Weighted cluster bounds for the spinless model with two repulsions on the square lattice with flux π at n = 3/8

Spinless fermions move on an infinite two-dimensional lattice with sites A and B in each cell. Each cell's bonds, with the far end's cell offset in brackets, are of three types:
  α: A–B, B–A(1,0), with t = 1, V = 4
  β: A–A(0,1), with t = 1, V = 4; B–B(0,1), with t = −1, V = 4
  γ (farther pairs): A–B(0,1), B–A(0,1), B–A(1,1), B–A(1,−1), with t = 0, V = 2
Each site has eight bonds.

  H = Σ_bonds [−t T_ij + V n_i n_j],

with T_ij = c†_i c_j + h.c. and n_i = c†_i c_i. There are n = 3/8 fermions per site, or 3/4 per cell, and e is the ground-state energy per site. How well do clusters of 2 to 14 sites bound e from below?

Bounds are rounded outwards (lower ones down, upper ones up), and a tiny safety margin can shift even round values. Unless stated otherwise, gaps and percentages come from the printed numbers.

Single bonds. First write H as a sum of two-site operators h.
  α, 2 per cell: h = −T_12 + 4 n_1 n_2. With N = 0 to 2 fermions the lowest levels are 0, −1 and 4.
  β, 2 per cell: the same h as α.
  γ, 4 per cell: h = 2 n_1 n_2. The levels are 0, 0 and 2.
The minima add, so e ≥ [2 × (−1) + 2 × (−1) + 4 × (0)]/2 = −2.0000.

Upper bounds come from trial states. Uncorrelated sites, filled at random, have energy 1.6875. A Hartree–Fock state in a tripled cell (densities that differ by up to 0.57 on equivalent sites) gives e ≤ 0.5003. Separate strips holding 13/16 of the bonds, in matrix-product states of bond dimension 120, give e ≤ 0.4789. A gap is the distance from a lower bound to 0.4789, relative to the energy 1.6875 − 0.4789 = 1.2086 gained over the uncorrelated sites.

Anderson's clusters. Averaging a ground state over the lattice's symmetries keeps its energy and gives equivalent terms equal means. All sites are equivalent. Symmetries may change signs of c, so within a type a hopping on a bond of opposite t counts with a minus sign. So if a cluster operator h has the same total coefficient, for each type of term, as one cell of H − μ Σ n_i, then 2e − 0.75μ = ⟨h⟩, which is at least the lowest level λ of h over all sectors of particle number. Each bound has its own best μ, and a cluster's means refer to a mixture of the lowest states of h with the right density. The table gives the lower bound on e when each total is shared equally, and when the shares are optimized. Sites are named by position, so B10 is site B of cell (1,0).
row | sites | shape | bonds | largest sector | equal weights | optimized | gap | seconds
(a) | A00 B00 A01 | triangle | 1α 1β 1γ | 3 | −0.9143 | −0.8694 | 112% | <0.1
(b) | A00 B00 A01 B01 | complete graph | 2α 2β 2γ | 6 | −0.0607 | −0.0607 | 45% | <0.1
(c) | A00 B00 A01 B01 A02 | five triangles | 2α 3β 3γ | 10 | −0.6448 | −0.0561 | 44% | <0.1
(d) | A00 B00 A01 B01 A02 B02 | eight triangles | 3α 4β 4γ | 20 | −0.4082 | 0.0271 | 37% | 0.1
(e) | A00 B00 A01 B01 A02 B02 A11 | ten triangles | 4α 4β 6γ | 35 | −0.4224 | 0.1330 | 29% | 0.2
(f) | A00 B00 A01 B01 A02 B02 A10 A11 | 13 triangles | 5α 5β 7γ | 70 | −0.4924 | 0.1550 | 27% | 0.3
(g) | A00 B00 A01 B01 A02 B02 A10 A11 A12 | 16 triangles | 6α 6β 8γ | 126 | −0.4369 | 0.1782 | 25% | 0.2
(h) | A00 B00 A01 B01 A02 B02 B03 A10 A11 A12 | 18 triangles | 6α 7β 10γ | 252 | −0.3377 | 0.1957 | 23% | 0.8
(i) | A00 B00 A01 B01 A02 B02 A03 B03 A10 A11 A12 A13 | 24 triangles | 8α 9β 12γ | 924 | −0.2681 | 0.2189 | 22% | 1
(j) | A00 B00 A01 B01 A02 B02 A03 B03 A10 A11 B11 A12 B12 A13 | 30 triangles | 10α 10β 16γ | 3432 | −0.1380 | 0.2532 | 19% | 7
With equal weights (c), (d), (e), (f), (g), (h), (i) and (j) each lose to some smaller cluster. Optimized, (c) with 5 sites beats every equal-weight row.

Number the sites as listed, from 1. Row (a) has bonds α 12, β 13, γ 23. Its optimized weights, at μ = 11.27, round to
  h = −2 T_12 − 2 T_13 + 8 n_1 n_2 + 8 n_1 n_3 + 8 n_2 n_3 − 6.54 n_1 − 8 n_2 − 8 n_3.
With 0, 1, 2, … fermions the lowest levels are about 0.00, −10.191, −10.191, 1.46. The proved minimum gives e ≥ [−10.1912 + 11.27 × 0.75]/2 ≥ −0.8694.

Row (c) has bonds α 12 34, β 13 24 35, γ 14 23 45. Its optimized weights, at μ = 5.56, round to
  h = −0.89 T_12 − 1.11 T_34 − 0.95 T_13 + 0.72 T_24 − 0.33 T_35 + 4.08 n_1 n_2 + 3.92 n_3 n_4 + 4.31 n_1 n_3 + 3.88 n_2 n_4 − 0.19 n_3 n_5 + 3.91 n_1 n_4 + 4.52 n_2 n_3 − 0.43 n_4 n_5 − 2.94 n_1 − 3 n_2 − 2.8 n_3 − 2.56 n_4 + 0.18 n_5.
The levels are about 0.00, −4.282, −4.285, −4.281, 1.94, 12.88. The proved minimum gives e ≥ [−4.2849 + 5.56 × 0.75]/2 ≥ −0.0575. A separate certificate, not shown, has less rounded coefficients, and its own minimum over all particle numbers gives −0.0561.

Row (d) has bonds α 12 34 56, β 13 24 35 46, γ 14 23 36 45. Its optimized weights, at μ = 5.53, round to
  h = −1.32(T_12 + T_56)/2 − 0.68 T_34 − (T_13 + T_35)/2 + (T_24 + T_46)/2 + 3.21(n_1 n_2 + n_5 n_6)/2 + 4.79 n_3 n_4 + 4(n_1 n_3 + n_3 n_5)/2 + 4(n_2 n_4 + n_4 n_6)/2 + 4(n_1 n_4 + n_4 n_5)/2 + 4(n_2 n_3 + n_3 n_6)/2 − 2.5(n_1 + n_5)/2 − 2.5(n_2 + n_6)/2 − 3.03 n_3 − 3.03 n_4.
The levels are about 0.00, −3.86, −4.094, −4.091, −2.22, 2.43, 12.94. The proved minimum gives e ≥ [−4.0940 + 5.53 × 0.75]/2 ≥ 0.0267. A separate certificate with less rounded coefficients gives 0.0271.

Row (g) has bonds α 12 27 34 48 56 69, β 13 24 35 46 78 89, γ 14 23 28 36 45 47 49 68. In its certificate, at μ = 6.06, h is the sum over rows of the coefficient times the average of the operators.
operators | equal share | mean at equal shares (uncertified) | optimized coefficient, rounded
T_ij on α bonds, total −2:
  T_12, T_27, T_56, T_69 | 2/3 | 0.45 | −0.74
  T_34, T_48 | 1/3 | 0.01 | −1.26
T_ij on β bonds, total −2:
  T_13, T_35, T_78, T_89 | 2/3 | 0.45 | −0.74
  −T_24, −T_46 | 1/3 | 0.01 | −1.26
n_i n_j on α bonds, total 8:
  n_1 n_2, n_2 n_7, n_5 n_6, n_6 n_9 | 2/3 | 0.02 | 3.32
  n_3 n_4, n_4 n_8 | 1/3 | 0.0002 | 4.68
n_i n_j on β bonds, total 8:
  n_1 n_3, n_3 n_5, n_7 n_8, n_8 n_9 | 2/3 | 0.02 | 3.32
  n_2 n_4, n_4 n_6 | 1/3 | 0.0002 | 4.68
n_i n_j on γ bonds, total 8:
  n_1 n_4, n_4 n_5, n_4 n_7, n_4 n_9 | 1/2 | 0.001 | 5.18
  n_2 n_3, n_2 n_8, n_3 n_6, n_6 n_8 | 1/2 | 0.02 | 2.82
n_i, total −12.12:
  n_1, n_5, n_7, n_9 | 4/9 | 0.68 | −3.07
  n_2, n_6 | 2/9 | 0.16 | −2.71
  n_3, n_8 | 2/9 | 0.16 | −2.71
  n_4 | 1/9 | 0.003 | −3.63
The levels are about 0.00, −4.190, −4.13, −4.189, −4.188, −3.97, −2.92, −1.17, 0.75, 11.88. The proved minimum gives e ≥ [−4.1901 + 6.06 × 0.75]/2 ≥ 0.1774. A separate certificate with less rounded coefficients gives 0.1782. Equal weights let ⟨n_1⟩ exceed ⟨n_4⟩ by 0.68, and the optimum brings both to about 0.38.

Reweighting (g) gains 0.6151, or 67% of its gap at equal weights. By the unrounded bounds of separate runs, reweighting only n_i gives 89% of that gain, only T_ij gives 40% and only n_i n_j gives 10%. Reweighting all but n_i gives 41%, all but T_ij gives 99% and all but n_i n_j gives 93%.

The gap 0.3007 of (g) splits among the terms of H by the difference of their uncertified means (each T as on the first bond of its type):
term | coefficient per site | mean in the bound | in the best trial state | part of the gap
T_ij on α bonds | −1 | 0.45467 | 0.39676 | 0.0579
T_ij on β bonds | −1 | 0.45467 | 0.29296 | 0.1617
n_i n_j on α bonds | 4 | 0.06466 | 0.05877 | −0.0236
n_i n_j on β bonds | 4 | 0.06466 | 0.08919 | 0.0981
n_i n_j on γ bonds | 4 | 0.14258 | 0.14418 | 0.0064
These approximate parts add up to 0.3005.

Result: 0.2532 ≤ e ≤ 0.4789, a gap of 19%. The lower bound comes from row (j), by a separate certificate that is not shown. The best mean-field energy found, 0.5003, is too high by 0.0214 to 0.2471.